A lower bound from overlapping impurity models for a C₁₂H₁₂ non-Kekulé diradical with one hexagon in the Hubbard model

The molecule is C₁₂H₁₂, with the SMILES [CH2]c1ccc(C(=C)C=C)c([CH2])c1. Its 12 carbons, numbered in that order, have one π orbital each, and the 12 bonds are 1–2–…–7, 8–9, 10–11, 2–12, 5–10, 6–8 and 10–12. The Hamiltonian is H = −t Σ hᵢⱼ + U Σ nᵢ↑nᵢ↓, where hᵢⱼ = Σσ (c†ᵢσ cⱼσ + h.c.) hops along a bond. Here t = 1 and U = 2, so energies are in units of t.

We bound E₀, the lowest energy of this finite lattice model with 12 π electrons, by writing H as small impurity models plus free electrons.

Bounds are rounded outwards (lower ones down, upper ones up). Gaps and their percentages come from the printed numbers.

The Hückel levels are ±2.314, ±1.797, ±1.345, ±1.100, ±0.629 and 0 (twice), so 12 free electrons leave an open shell, with two in the two orbitals at 0. The best determinant found, with Sᶻ = 1, gives −9.005 and a Lanczos vector of spin 1 over 853,776 determinants gives E₀ ≤ −9.684. The difference, 0.679, serves as the correlation energy.

Let P be the spin-summed density matrix of free electrons at a temperature τ. For τ = 0.5, the best of seven tried for single atoms, the chemical potential is 0.00 and the occupations, each rounded from its full value, are 1.98, 1.95, 1.87, 1.80, 1.56, 1.00 (×2), 0.44, 0.20, 0.13, 0.05 and 0.02. In P, atom i is tied to just one other orbital, its bath fᵢ ∝ Σ Pᵢⱼcⱼ over j ≠ i. Since 2n↑n↓ = (n − 1)² + (n − 1), we take from H, for each atom, the two-orbital piece (nᵢ − 1)² − vΣσ(c†ᵢσfᵢσ + h.c.), with fᵢ normalized. What remains has no interaction, and the lowest energies of all the parts add up to a lower bound, although the fᵢ overlap. A piece's lowest energy is 0.5 − √(0.25 + 4v²). Below, fᵢ is row i of 100P, rounded and without its smallest entries; v is tuned; and the slack is the piece's mean in the trial state less its bound.

atom | fᵢ ∝ | v | energy ≥ | slack
1 | 57c₂ − 8c₄ − 7c₁₀ + 3c₆ | 0.25 | −0.2072 | 0.117
2 | 57c₁ + 50c₁₂ + 48c₃ − 12c₅ − 7c₁₁ + 3c₇ | 0.82 | −1.2146 | 0.058
3 | 60c₄ + 48c₂ − 13c₁₀ − 6c₆ | 0.38 | −0.4098 | 0.103
4 | 60c₃ + 53c₅ − 15c₁₂ − 9c₇ − 8c₁ − 6c₈ − 6c₁₁ | 0.66 | −0.9116 | 0.048
5 | 53c₄ + 44c₁₀ + 43c₆ − 12c₂ − 8c₉ | 0.42 | −0.4776 | 0.121
6 | 59c₇ + 47c₈ + 43c₅ − 7c₁₁ − 6c₃ − 4c₁₂ + 3c₁ | 0.62 | −0.8371 | 0.070
7 | 59c₆ − 12c₉ − 9c₄ − 7c₁₀ + 3c₂ | 0.23 | −0.1795 | 0.083
8 | 67c₉ + 47c₆ − 6c₄ − 5c₁₀ | 0.54 | −0.6902 | 0.045
9 | 67c₈ − 12c₇ − 8c₅ | 0.41 | −0.4605 | 0.030
10 | 58c₁₁ + 51c₁₂ + 44c₅ − 13c₃ − 7c₁ − 7c₇ − 5c₈ | 0.97 | −1.5034 | 0.064
11 | 58c₁₀ − 7c₂ − 7c₆ − 6c₄ | 0.25 | −0.2072 | 0.117
12 | 51c₁₀ + 50c₂ − 15c₄ − 4c₆ | 0.31 | −0.2965 | 0.124

The 12 pieces add up to at least −7.3952. H's one-body matrix less theirs has eigenvalues e = ±0.9909, ±0.5686, ±0.1003, ±0.0568, ±0.0026 and 0 (twice), and the remainder is Σ e(n − 1) over those orbitals. With 12 electrons Σ e(n − 1) is at least −3.439, so E₀ ≥ −3.439 − 7.3952 = −10.8342. The 12 pieces' slacks add up to 0.980, which is 85% of the 1.1502 between this and the upper bound.

With P unrounded, τ sets how far the baths reach. A piece can also be a bond with its baths (orthogonalized to it and each other), any one-body terms and tuned shares of U. Each bound is found and verified in about 0.4 s for atoms and 1.9 s for bonds, and gaps are shares of the correlation energy.

τ | neighbours' share of Σ Pᵢⱼ², i ≠ j | E₀ ≥ from 12 atoms | gap | E₀ ≥ from 12 bonds | gap
0.1 | 91% | −10.961 | 188% | −10.185 | 74%
0.2 | 92% | −10.915 | 181% | −10.168 | 71%
0.3 | 94% | −10.854 | 172% | −10.140 | 67%
0.5 | 96% | −10.834 | 169% | −10.090 | 60%
0.7 | 98% | −10.896 | 178% | −10.068 | 57%
1 | 99% | −11.014 | 196% | −10.081 | 58%
2 | 99.9% | −11.206 | 224% | −10.173 | 72%

Without baths, the bounds and gaps are −14.372 (690%) for atoms, −12.773 (455%) for bonds, −11.372 (249%) for triples and −10.388 (104%) for connected sets of four. At best, −10.068 ≤ E₀ ≤ −9.684. At other U, the best of those temperatures give:

U | best determinant | E₀ ≤ | τ | E₀ ≥ from atoms | gap | τ | E₀ ≥ from bonds | gap
0.5 | −12.979 | −13.029 | 0.1 | −13.340 | 622% | 0.1 | −13.132 | 206%
1 | −11.606 | −11.801 | 0.2 | −12.411 | 313% | 0.3 | −12.022 | 113%
4 | −5.534 | −6.677 | 1 | −8.401 | 151% | 1 | −7.224 | 48%
8 | −2.938 | −3.816 | 2 | −5.403 | 181% | 2 | −4.269 | 52%